Bosons with attraction between neighbours on the strained honeycomb lattice at filling 1

Each site of the infinite strained honeycomb lattice (zigzag chains, joined by vertical bonds) holds any number of bosons, n = b†b. A site has 2 zigzag bonds and 1 vertical bond.
H = −Σ_zigzag K_ij − ¼ Σ_vertical K_ij − Σ_zigzag n_i n_j − ¼ Σ_vertical n_i n_j + Σ u_i, with K_ij = b_i†b_j + h.c. and u = 4n(n − 1).
Bound e, the lowest energy per site at mean density ⟨n⟩ = 1.

Bounds and percentage ranges are rounded outwards (lower ends down, upper ends up). Gaps and other percentages come from the printed numbers.

Anderson's bound writes H as a sum of overlapping cluster Hamiltonians h, each at least its lowest level. Single bonds need no chemical potential here. Each h conserves N = Σ n, so small N can be diagonalized (levels at or near the minimum are rounded down, to certified floors). For the tail of large N, h is bounded by a sum of one-site floors, since ±K_ij ≤ n_i + n_j, and 2n_i n_j ≤ n_i² + n_j².
A zigzag bond has h = −K₁₂ − n₁n₂ + (4/9)(u₁ + u₂). On |1, 1⟩, |2, 0⟩ (symmetrized) it is [−1, −2; −2, 32/9]. For N = 0…3 the lowest levels are 0, −1, −1.7535, −0.708. For whole n the floor is (23/18)n² − (25/9)n ≥ 2n − 40/9 on each end, so h ≥ 2N − 80/9, which is at least −0.8889 from N = 4 on.
A vertical bond has 1/4 times the h of a zigzag bond.
So e ≥ −1.7535 + 1/2 × (−0.4384) ≥ −1.973.

For the star of bonds around a site, let h be 0.67u − 0.91n at the centre, plus the mean of 0.31u + 0.38n − K − n n_centre over its 2 zigzag neighbours, plus 0.02u + 0.16n − 0.125K − 0.125n n_centre for its vertical neighbour. For N = 0…6 the lowest levels are 0, −1.265, −1.799, −2.1027, −2.099, −1.954, −1.693, and none is below −1.334 from there to N = 14. For whole n the floor is 2.1175n² − 4.715n ≥ 0.3n − 2.8975 on the centre, 0.37n² − 0.93n ≥ 0.3n − 0.98 on each of 2 tips and 0.0175n² − 0.045n ≥ 0.3n − 1.7 on one tip, so h ≥ 0.3N − 6.5575, which is at least −2.0575 from N = 15 on. The stars add up to H with u replaced by u − 0.37n, so e ≥ 0.37 − 2.1027 ≥ −1.733.

Trial states bound e from above. The best Gutzwiller product of one-site states that was found has probabilities P(0), P(1), … ≈ 0.113, 0.777, 0.108, 0.002, <0.001, … with |⟨b⟩| = 0.73. From its unrounded amplitudes, on-site energy 0.9221, neighbours' interaction −1.125 and hopping −1.2117 give e ≤ −1.414. Products of clusters of 2 sites, holding 1/2 of the zigzag bonds, give −1.469. Those of 4 sites, holding 3/4 of the zigzag bonds, give −1.512. A pair gas starts from n = 1 everywhere, with energy −1.125. Exciting a bond to (|2, 0⟩ + |0, 2⟩)/√2 costs Δ = 9 and 33/4, with matrix element τ = 2 and 1/2 on zigzag and vertical bonds. Let ψ be the square root of a distribution that excites disjoint bonds with weight y² each, y = 0.2 and 0.051. As ψ ≥ 0 and no off-diagonal element of H is positive, other hops can be dropped, and a bond that is excited with probability w adds at most w(Δ − 2τ/y). The monomer–dimer recursion gives w ≥ 0.03560 and 0.002237. With 1 and 1/2 bonds per site that adds at most −0.404, so e ≤ −1.529.

In the table, a cluster's bonds first have equal weights within a class, each with its share of its ends. Then each u, n, K_ij and n_i n_j gets its own weight. The chemical potential is optimized for every entry. Sectors up to the listed N are certified one by one, on symmetric states, which hold the lowest level by Perron–Frobenius. A double star is a bond and every bond that touches it. An asterisk means that the tail's floor is reached, so a higher N could do better. Gaps from the reweighted bounds to −1.529 are relative to T = 0.734, the size of the retained hopping energy in the pair gas.
clusters | sites | N ≤ | states in the largest sector | e ≥ (equal) | e ≥ (reweighted) | gap | seconds
bonds | 2, 2 | 24 | 13 | −1.973 | −1.973 | 60% | 0.1
stars | 4 | 17 | 615 | −1.757 | −1.729* | 27% | 0.9
double stars | 6, 6 | 25 | 71253 | −1.724 | −1.671* | 19% | 74
hexagons | 6 | 12 | 1596 | −1.738 | −1.727 | 27% | 0.5

For the double stars, leaving the weights of n, of u or of the bonds unoptimized gives −1.675, −1.718 or −1.705. With all weights free, also making equivalent sites agree on every P(n) up to n = 4 adds nothing visible. Thus −1.671 ≤ e ≤ −1.529, and the Gutzwiller bound is too high by 15% to 36% of T.

With the hopping scaled by s, using reweighted hexagons:
s | e ≥ | Gutzwiller e ≤ | its largest |⟨b⟩|
1/4 | −1.161 | −1.125 | 0
1/2 | −1.270 | −1.125 | 0
3/4 | −1.459 | −1.174 | 0.53
5/4 | −2.063 | −1.757 | 0.82
3/2 | −2.454 | −2.154 | 0.86
2 | −3.342 | −3.042 | 0.91
As e is concave in s, the true hopping energy at s = 1 is at least (−3.342 + 1.529)/1 = −1.813 and at most (−1.529 + 1.27)/0.5 = −0.518.